Magnetization steps of spins 3/2 on an elongated pentagonal bipyramid

All 12 sites have spin s = 3/2. H = Σ J Sᵢ·Sⱼ over 25 bonds:
J = 2 on 1–11, 2–11, 3–11, 4–11, 5–11, 6–12, 7–12, 8–12, 9–12, 10–12
J = 1 on 1–2, 1–5, 1–6, 2–3, 2–7, 3–4, 3–8, 4–5, 4–9, 5–10, 6–7, 6–10, 7–8, 8–9, 9–10
Bound the lowest energy E(S) of each total spin. With M the total Sᶻ, which M are provably the ground state's in H − hM?

Bounds on E(S) are rounded outwards (lower ones down, upper ones up), and the largest ε is rounded up. Gaps, steps and percentages come from the printed numbers.

The polarized state has E(18) = 15×2.25 + 10×4.5 = 78.75. A magnon Σ uᵢS⁻ᵢ lowers this by ε if εuᵢ = Σⱼ J sⱼ(uᵢ − uⱼ). Here Σⱼ J sⱼ is 7.5 on {1…10} and 15 on {11,12}, which leads to ε(ε − 18)(ε² − (27/2)ε + 171/4)²(ε² − 21ε + 45)(ε² − (39/2)ε + 369/4)² = 0. The largest ε is the top root of ε² − 21ε + 45, just under 18.5778. With each spin split into 2s spins 1/2, magnons are bosons whose hard cores and SᶻSᶻ repulsion (J > 0) only raise the energy, so E(18 − k) ≥ 78.75 − 18.5778k, and ε is the saturation field.

For S = 12, split H − 12M into solvable pieces and their symmetry images, whose minima add up to a lower bound. S(A) sums the spins on the sites A, and a ⊗ b → c gives the sizes of two spins and of their sum. M′ is a piece's own M:
  0.2 S₁·S₆ − 0.6M′ is least at 3/2 ⊗ 3/2 → 2: 0.2×(−0.75) − 0.6×2 = −1.35; likewise S₂·S₇, S₃·S₈, S₄·S₉ and S₅·S₁₀
  0.2 S₁₁·S(1,2,3,4) − 0.9M′ is least at 3/2 ⊗ 6 → 9/2: 0.2×(−10.5) − 0.9×(9/2) = −6.15 [10 images]
  0.3 S(1,2,11)² − 1.5M′ is least at spin 3/2: 0.3×3.75 − 1.5×(3/2) = −1.125 [10 images]
  0.4 S(1,7)·S(2,6) − 2.4M′ is least at 3 ⊗ 3 → 5: 0.4×3 − 2.4×5 = −10.8; likewise S(1,10)·S(5,6), S(2,8)·S(3,7), S(3,9)·S(4,8) and S(4,10)·S(5,9)
Bonds in several pieces get their full J: 0.6 + 0.4 = 1 on 1–2; 2×0.4 + 0.2 = 1 on 1–6; 2×0.6 + 4×0.2 = 2 on 1–11 (and bonds equivalent by symmetry). The pieces' fields total 2×2.4 + 2×1.5 + 4×0.9 + 0.6 = 12 on 1…10; 5×1.5 + 5×0.9 = 12 on 11, 12. Subtract the squares' s(s+1) terms, 33.75. The sum is −5×1.35 − 10×6.15 − 10×1.125 − 5×10.8 − 33.75 = −167.25, so at M = S, E(S) ≥ −167.25 + 12S.

A moment bound minimizes ⟨H⟩ requiring only ⟨O†O⟩ ≥ 0 for spin polynomials O of a given degree (at degree 3, scalars and vectors on connected sites), and that S² acts as S(S+1) in the moments used. From degree 2 it also uses two facts about a sector's lowest state: ⟨[H, Sᵢ·Sⱼ×Sₖ]⟩ = 0, and ⟨[O, [H, O]]⟩ ≥ 0 for O = Σ c Sᵢ·Sⱼ. At S = 12 the sizes are 8 (<0.1 s), 155 (0.2 s) and 1203 (3 s) moments. Certified bounds on E(S), with the pieces retuned for each S:
S | multiplets | magnons ≥ | pieces ≥ | degree 1 ≥ | degree 2 ≥ | degree 3 ≥ | trial ≤
17 | 11 | 60.17 | 58.75 | 12.59 | 59.72 | 60.17 | 60.18
16 | 66 | 41.59 | 38.75 | −3.85 | 41.79 | 42.04 | 42.07
15 | 286 | 23.01 | 21.20 | −18.76 | 24.98 | 25.29 | 25.55
14 | 989 | 4.43 | 4.41 | −25.48 | 9.31 | 9.65 | 9.71
13 | 2871 | −14.14 | −10.09 | −31.65 | −5.14 | −4.83 | −4.51
12 | 7216 | −32.72 | −23.12 | −37.26 | −18.13 | −18.09 | −18.08
11 | 16,016 | −51.30 | −31.40 | −42.30 | −24.09 | −23.60 | −23.45
10 | 31,812 | −69.88 | −37.83 | −46.89 | −29.39 | −28.77 | −28.33
9 | 57,068 | −88.46 | −44.08 | −51.06 | −34.12 | −33.37 | −32.69
8 | 93,016 | −107.03 | −50.25 | −54.81 | −38.30 | −37.45 | −36.51
7 | 138,216 | −125.61 | −56.25 | −58.15 | −41.95 | −41.03 | −39.92
6 | 187,396 | −144.19 | −59.59 | −61.07 | −45.11 | −44.13 | −42.60
5 | 231,308 | −162.77 | −62.92 | −63.57 | −47.81 | −46.78 | −44.84
4 | 258,192 | −181.34 | −66.25 | −65.65 | −50.05 | −48.99 | −46.64
3 | 256,816 | −199.92 | −67.92 | −67.32 | −51.83 | −50.75 | −48.57
2 | 220,286 | −218.50 | −69.59 | −68.57 | −53.15 | −52.07 | −50.27
1 | 149,226 | −237.08 | −71.25 | −69.41 | −54.01 | −52.92 | −51.68
0 | 52,844 | −255.66 | −71.25 | −69.82 | −54.42 | −53.29 | −52.52

Relative to the spectrum's width, about 78.75 + 52.52 = 131.27, the worst gaps to the trial energies are 155% for magnons (at S = 0), 15% for pieces (at S = 4), 36% for degree 1 (at S = 17), 2.6% for degree 2 (at S = 4) and 1.8% for degree 3 (at S = 4).

M = S is lowest wherever its trial energy − hS is below the lower bound − hS′ of every other spin S′. That proves these steps below saturation:
  M = 11 between h = −23.45 + 28.77 = 5.32 and −18.09 + 23.45 = 5.36
  M = 12 between h = −18.08 + 23.6 = 5.52 and −4.83 + 18.08 = 13.25
  M = 13 between h = −4.51 + 18.09 = 13.58 and 9.65 + 4.51 = 14.16
  M = 14 between h = 9.71 + 4.83 = 14.54 and 25.29 − 9.71 = 15.58
  M = 15 between h = 25.55 − 9.65 = 15.9 and 42.04 − 25.55 = 16.49
  M = 16 between h = 42.07 − 25.29 = 16.78 and 60.17 − 42.07 = 18.1
  M = 17 between h = 60.18 − 42.04 = 18.14 and 78.75 − 60.18 = 18.57
The widest of these, at 2/3 of the full M, spans 42% of the saturation field. The table leaves M = 0, 1, 2, 3, 4, 5, 6, 7, 8, 9 and 10 undecided.